Choosing moments to bound the energy of a seven-site cluster with 14 bonds in the extended Hubbard model

The seven sites have one orbital each, and the 14 bonds are 1–2–…–7, 2–6, 2–7, 3–5, 3–6, 3–7, 4–6, 4–7 and 5–7. The Hamiltonian is H = −t Σ hᵢⱼ + U Σ nᵢ↑nᵢ↓ + V Σ (nᵢ − 1)(nⱼ − 1), where hᵢⱼ = Σσ (c†ᵢσ cⱼσ + h.c.) hops along a bond. Here t = −1, U = 3 and V = 0.5 on the bonds, so energies are in units of |t|.

E₀ is the lowest energy of this finite lattice model with four electrons. Which of 10 families of constraints raise a lower bound on it most cheaply?

Bounds are rounded outwards (lower ones down, upper ones up, after a tiny safety margin that can shift even round values), and in the table of candidates, shares between 1.5% and 2% are rounded down. Unless stated otherwise, gaps and percentages come from the printed numbers.

The one-electron levels are −2, −1 (three times), −0.449, 1 and 4.449, so four free electrons leave an open shell, with two in the three orbitals at −1, at a total of −6.00. With the interaction, the best determinant found, with Sᶻ = 1, gives E₀ ≤ −4.4826, and a Lanczos vector of spin 1 over 441 determinants gives E₀ ≤ −4.6687. Their difference, 0.1861, serves as the correlation energy.

A ground state makes the matrix ⟨A†B⟩ positive semidefinite for A, B in any list of operators, and has ⟨A†(Σnᵢ − 4)⟩ = 0, so the least ⟨H⟩ under these conditions is a lower bound. The first list has 1, cᵢσ, nᵢ, nᵢ↑nᵢ↓, cᵢ↑cᵢ↓, the spins Sᵢ and their adjoints. Averaging over spin rotations and the 12 permutations of the sites that preserve H leaves 62 unknown moments, and the bound is −5.7111. No state has the optimal moments found. They make site 2 empty, single and double with probabilities p₀ = 0.325, p₁ = 0.675 and p₂ = 0.000, for which Cauchy–Schwarz limits √(⟨h₁₂⟩² + ⟨h₂₃⟩² + ⟨h₂₆⟩² + ⟨h₂₇⟩²) to √(8p₁)(√p₀ + √p₂) = 1.32, yet they have √(0.610² + 0.783² + 0.783² + 0.783²) = 1.49.

At site 2 the equations of motion are
  [c₂↑, H] = c₁↑ + c₃↑ + c₆↑ + c₇↑ + 3n₂↓c₂↑ + φc₂↑,
  [n₂↓c₂↑, H] = 3n₂↓c₂↑ + φn₂↓c₂↑ + (n₂↓c₁↑ − S⁻₂c₁↓ + c†₁↓c₂↑c₂↓) + (n₂↓c₃↑ − S⁻₂c₃↓ + c†₃↓c₂↑c₂↓) + (n₂↓c₆↑ − S⁻₂c₆↓ + c†₆↓c₂↑c₂↓) + (n₂↓c₇↑ − S⁻₂c₇↓ + c†₇↓c₂↑c₂↓),
where φ = 0.5(n₁ − 1) + 0.5(n₃ − 1) + 0.5(n₆ − 1) + 0.5(n₇ − 1) is the potential of the other sites.
They suggest some of these 10 candidates, each taken together with adjoints, spin-rotated images and i ↔ j:
- Hubbard operators: nᵢ↓cᵢ↑ on the 7 sites
- bond hops: c†ᵢσ cⱼσ′ on the 14 bonds
- spin-dressed electrons: Sᶻᵢcⱼ↑ + S⁻ᵢcⱼ↓ on the 14 bonds
- charge-dressed electrons: nᵢcⱼ↑ on the 14 bonds
- spin twists: Sᵢ×Sⱼ on the 14 bonds
- assisted hops: Σσ (nᵢ,−σ − ½)c†ᵢσ cⱼσ on the 14 bonds
- distant spin dressings: Sᶻᵢcₖ↑ + S⁻ᵢcₖ↓ on the 5 pairs i, k two bonds apart
- distant charge dressings: nᵢcₖ↑ on the 5 pairs i, k two bonds apart
- three-site operators: the spin-½ parts of c†cc, one factor per site, on the 22 connected triples
- three-site density matrices: ρ ⪰ 0 on the 22 connected triples

Each round tries every candidate left. The table gives the share of the remaining gap that it closes, and in brackets the moments that it adds. Of those that close at least 2% and a third of the round's largest share, the best per added moment is kept. A row ends when its family is kept. We stop after six rounds. Figures for sets whose bounds aren't printed use unrounded values.

candidate | round 1 | round 2 | round 3 | round 4 | round 5 | round 6
Hubbard operators | 26% (22)
bond hops | 62% (87) | 61% (79) | 40% (69)
spin-dressed electrons | 1% (87) | 32% (89) | 49% (125) | 40% (105)
charge-dressed electrons | 24% (83) | 61% (85) | 41% (95) | 15% (75) | 25% (98)
spin twists | 1.5% (12) | 0% (12) | 0.1% (12) | 1.6% (31) | 1.6% (16) | 0.1% (16)
assisted hops | 21% (177) | 30% (162) | 25% (154) | 35% (184) | 28% (162) | 20% (148)
distant spin dressings | 0% (28) | 7% (34) | 18% (42) | 11% (34) | 15% (46) | 28% (48)
distant charge dressings | 25% (28) | 42% (34)
three-site operators | 0.2% (382) | 11% (458) | 22% (526) | 45% (463) | 66% (481) | 87% (436)
three-site density matrices | 48% (301) | 60% (282) | 42% (274) | 29% (232) | 30% (191) | 36% (171)

round | added | moments | largest block | seconds for the kept set | E₀ ≥ | gap/correlation energy
1 | Hubbard operators | 84 | 10 | 0.05 | −5.4416 | 415%
2 | distant charge dressings | 118 | 16 | 0.05 | −5.1192 | 242%
3 | bond hops | 187 | 24 | 0.08 | −4.9392 | 145%
4 | spin-dressed electrons | 292 | 30 | 0.3 | −4.8321 | 88%
5 | charge-dressed electrons | 390 | 41 | 0.3 | −4.7917 | 66%
6 | three-site density matrices | 561 | 41 | 0.6 | −4.7474 | 42%

The spin-dressed electrons work together with the Hubbard operators: they raise the bound by 0.007 in round 1, but by 0.245 in round 2. Once the bond hops are in, the gain from charge-dressed electrons falls from 0.185 to 0.041. Leaving one family out of the final set multiplies its gap by 1.53 (Hubbard operators), 1.10 (distant charge dressings), 1.01 (bond hops), 1.93 (spin-dressed electrons), 1.45 (charge-dressed electrons) and 1.56 (three-site density matrices).

Here are some uncertified moments of the optima found, beside the symmetry-averaged trial state's. Spin correlations are left out where the energy needn't fix them yet.

moment | round 1 | round 2 | round 6 | trial state
⟨n₁⟩ | 0.152 | 0.145 | 0.145 | 0.141
⟨n₂⟩ | 0.621 | 0.596 | 0.663 | 0.703
⟨n₃⟩ | 0.828 | 0.878 | 0.690 | 0.588
⟨n₄⟩ | 0.372 | 0.312 | 0.562 | 0.696
⟨n₁↑n₁↓⟩ | 0.001 | 0.001 | 0.001 | 0.001
⟨n₂↑n₂↓⟩ | 0.058 | 0.042 | 0.053 | 0.071
⟨n₃↑n₃↓⟩ | 0.011 | 0.009 | 0.011 | 0.005
⟨n₄↑n₄↓⟩ | 0.004 | 0.004 | 0.009 | 0.017
⟨h₁₂⟩ | −0.614 | −0.586 | −0.610 | −0.624
⟨h₂₃⟩ | −0.727 | −0.708 | −0.687 | −0.720
⟨h₃₄⟩ | −0.463 | −0.446 | −0.396 | −0.389
⟨h₃₆⟩ | −0.184 | −0.234 | −0.103 | 0.023
⟨h₄₅⟩ | 0.256 | 0.307 | −0.294 | −0.608
⟨S₁·S₂⟩ | – | – | −0.022 | −0.029
⟨S₂·S₃⟩ | – | – | −0.069 | −0.076
⟨S₃·S₄⟩ | – | – | 0.019 | 0.035
⟨S₃·S₆⟩ | – | – | −0.009 | −0.042

The mean occupations per one-electron orbital, each rounded on its own, are:

level | round 1 | round 2 | round 6 | trial state
−2.000 | 1.891 | 1.813 | 1.737 | 1.757
−1.000 | 0.695 | 0.716 | 0.730 | 0.718
−0.449 | 0.020 | 0.031 | 0.049 | 0.064
1.000 | 0.005 | 0.005 | 0.021 | 0.023
4.449 | 0.0002 | 0.001 | 0.003 | 0.003

With the multipliers checked in interval arithmetic, the families kept give −4.7474 ≤ E₀ ≤ −4.6687. For other values of V, here is the bracket with the first list and Hubbard operators, and the share of it that one more family closes.

V | 0 | 0.375 | 0.75 | 1.5 | 3
E₀ ≤ | −5.334 | −4.826 | −4.387 | −3.784 | −3.999
E₀ ≥ | −5.611 | −5.476 | −5.386 | −5.309 | −7.500
bond hops | 31% | 57% | 66% | 76% | 50%
spin-dressed electrons | 55% | 35% | 26% | 14% | 6%
charge-dressed electrons | 26% | 57% | 68% | 84% | 99%
spin twists | 0% | 0% | 0% | 0% | 0%
assisted hops | 8% | 30% | 30% | 19% | 14%
distant spin dressings | 27% | 9% | 5% | 2% | 1%
distant charge dressings | 12% | 38% | 48% | 61% | 50%
three-site operators | 21% | 13% | 9% | 5% | 32%
three-site density matrices | 28% | 56% | 65% | 80% | 96%